Ising model on the breathing kagome lattice: how to share the energy among clusters

The infinite breathing kagome lattice has sites (0,0), (2,0), (0,2), repeated with periods (5,0) and (0,5), with metric R² = x² + xy + y². Each site has a spin σ = ±1, and H = Σ J σᵢσⱼ − Σ h σᵢ, counting each pair once, with couplings labelled by symmetry class.

class | R² | example | pairs per site
1 | 4 | (0,0) to (2,0) | 1
2 | 9 | (−3,0) to (0,0) | 1

Bound the ground-state energy per site, E₀, for (J₁, J₂, h) = (5, 1, 3), (5, −1, 5) and (−5, 2, 1).

With spatial averages M = ⟨σ⟩ and C = ⟨σᵢσⱼ⟩, the energy per site is E = J₁C₁ + J₂C₂ − hM. If a cluster's energy ε averages to E over its symmetry images, then E₀ ≥ min ε. Equal shares divide each coefficient by the number of such terms in the cluster. Optimized shares, from a linear program, move weight between terms that are congruent under the lattice's symmetries. Consistent marginals also allow differences of congruent products that are not in H, which average to zero too. Every bound is checked exactly on all states. The clusters need not be nested, and a site's letter also stands for its value.

sites | cluster | terms in M, C₁, C₂ | states up to symmetry
6 | a (2,0), b (5,0), c (0,2), d (5,2), e (0,5), f (2,5) | 6, 3, 3 | 16
7 | a (0,−3), b (5,−3), c (−3,0), d (0,0), e (2,0), f (5,0), g (0,2) | 7, 3, 6 | 72
9 | a (0,−5), b (2,−5), c (0,−3), d (−5,0), e (−3,0), f (0,0), g (2,0), k (−5,2), l (0,2) | 9, 9, 3 | 104
12 | a (5,−3), b (0,0), c (2,0), d (5,0), e (7,0), f (0,2), g (5,2), k (−3,5), l (0,5), m (2,5), o (5,5), p (0,7) | 12, 9, 9 | 752

The 6-site cluster can be checked by hand. The table below lists its states up to symmetry, with their sums of the terms in M, C₁, C₂, and their energies.
For (5, 1, 3), equal shares for (M, C₁, C₂) are (−1/2, 5/3, 1/3), which gives ε₁ ≥ −6.
For (5, −1, 5), equal shares are (−5/6, 5/3, −1/3), which gives ε₂ ≥ −16/3.
For (−5, 2, 1), equal shares are (−1/6, −5/3, 2/3), which gives ε₃ ≥ −6.

abcdef | sums of its terms | 6ε₁ | 6ε₂ | 6ε₃
++++++ | 6, 3, 3 | 18 | −6 | −24
+++++− | 4, 1, 1 | 0 | −12 | −10
++++−− | 2, 3, −1 | 22 | 22 | −36
+++−+− | 2, −1, 3 | −10 | −26 | 20
+++−−+ | 2, −1, −1 | −18 | −18 | 4
+++−−− | 0, 1, 1 | 12 | 8 | −6
++−−++ | 2, −1, −1 | −18 | −18 | 4
++−−+− | 0, −3, 1 | −28 | −32 | 34
++−−−− | −2, −1, 3 | 2 | −6 | 24
+−++−− | 0, 1, −3 | 4 | 16 | −22
+−+−−− | −2, 3, −1 | 34 | 42 | −32
+−−++− | 0, −3, −3 | −36 | −24 | 18
+−−+−− | −2, −1, −1 | −6 | 2 | 8
+−−−−+ | −2, −1, −1 | −6 | 2 | 8
+−−−−− | −4, 1, 1 | 24 | 28 | −2
−−−−−− | −6, 3, 3 | 54 | 54 | −12

For (5, 1, 3), take σ = −1 only where x ≡ 2 mod 5 (3-site cell). Its moments (M, C₁, C₂) are (1/3, −1/3, −1/3), so E₀ ≤ −3. The table gives a lowest state of each cluster under equal shares, and its lower bounds. Gaps, in brackets, are relative to the ordering energy (a uniformly random configuration’s energy minus this one’s), 3. Consistent marginals gain nothing over optimized shares on these clusters. An entry “same” repeats the bound to its left.

sites | lowest state | equal | optimized
6 | +−−++− | −6 (100%) | same
7 | ++++−++ | −73/21 (16%) | −3
9 | ++−++++−− | −3 | same
12 | +++−+−+++−++ | −7/2 (17%) | −3

So E₀ = −3. On 7 sites equal shares pick ++++−++, which, averaged over the cluster's symmetries, gives ⟨ac⟩ = 1 but ⟨cd⟩ = 0, although these are congruent.

For (5, −1, 5), take σ = −1 only where x − y ≡ 0 mod 3 (9-site cell). Its moments are (1/3, −1/3, 1), so E₀ ≤ −13/3. Gaps, in brackets, are relative to the ordering energy, 13/3. Consistent marginals gain nothing over optimized shares on these clusters.

sites | lowest state | equal | optimized
6 | ++−−+− | −16/3 (23%) | same
7 | ++++++− | −131/21 (44%) | −13/3
9 | ++−+−−+++ | −13/3 | same
12 | +−++−++++++− | −31/6 (19%) | −13/3

So E₀ = −13/3. On 7 sites equal shares pick ++++++−, which gives ⟨a⟩ = 1 but ⟨g⟩ = −1.

For (−5, 2, 1), take σ = −1 only where x − y ≡ 0, 2, 13 mod 15 (9-site cell). Its moments are (1/3, 1, −1/3), so E₀ ≤ −6. Gaps, in brackets, are relative to the ordering energy, 6. Consistent marginals gain nothing over optimized shares on these clusters.

sites | lowest state | equal | optimized
6 | ++++−− | −6 | same
7 | ++−++−+ | −128/21 (1.6%) | −6
9 | +++++−−+− | −6 | same
12 | −++++++−++−+ | −37/6 (2.8%) | −6

So E₀ = −6. On 7 sites equal shares pick ++−++−+, which gives ⟨c⟩ = −1 but ⟨g⟩ = 1.

The linear programs for the two largest clusters took 0.05 s on 9 sites and 0.2 s on 12 sites.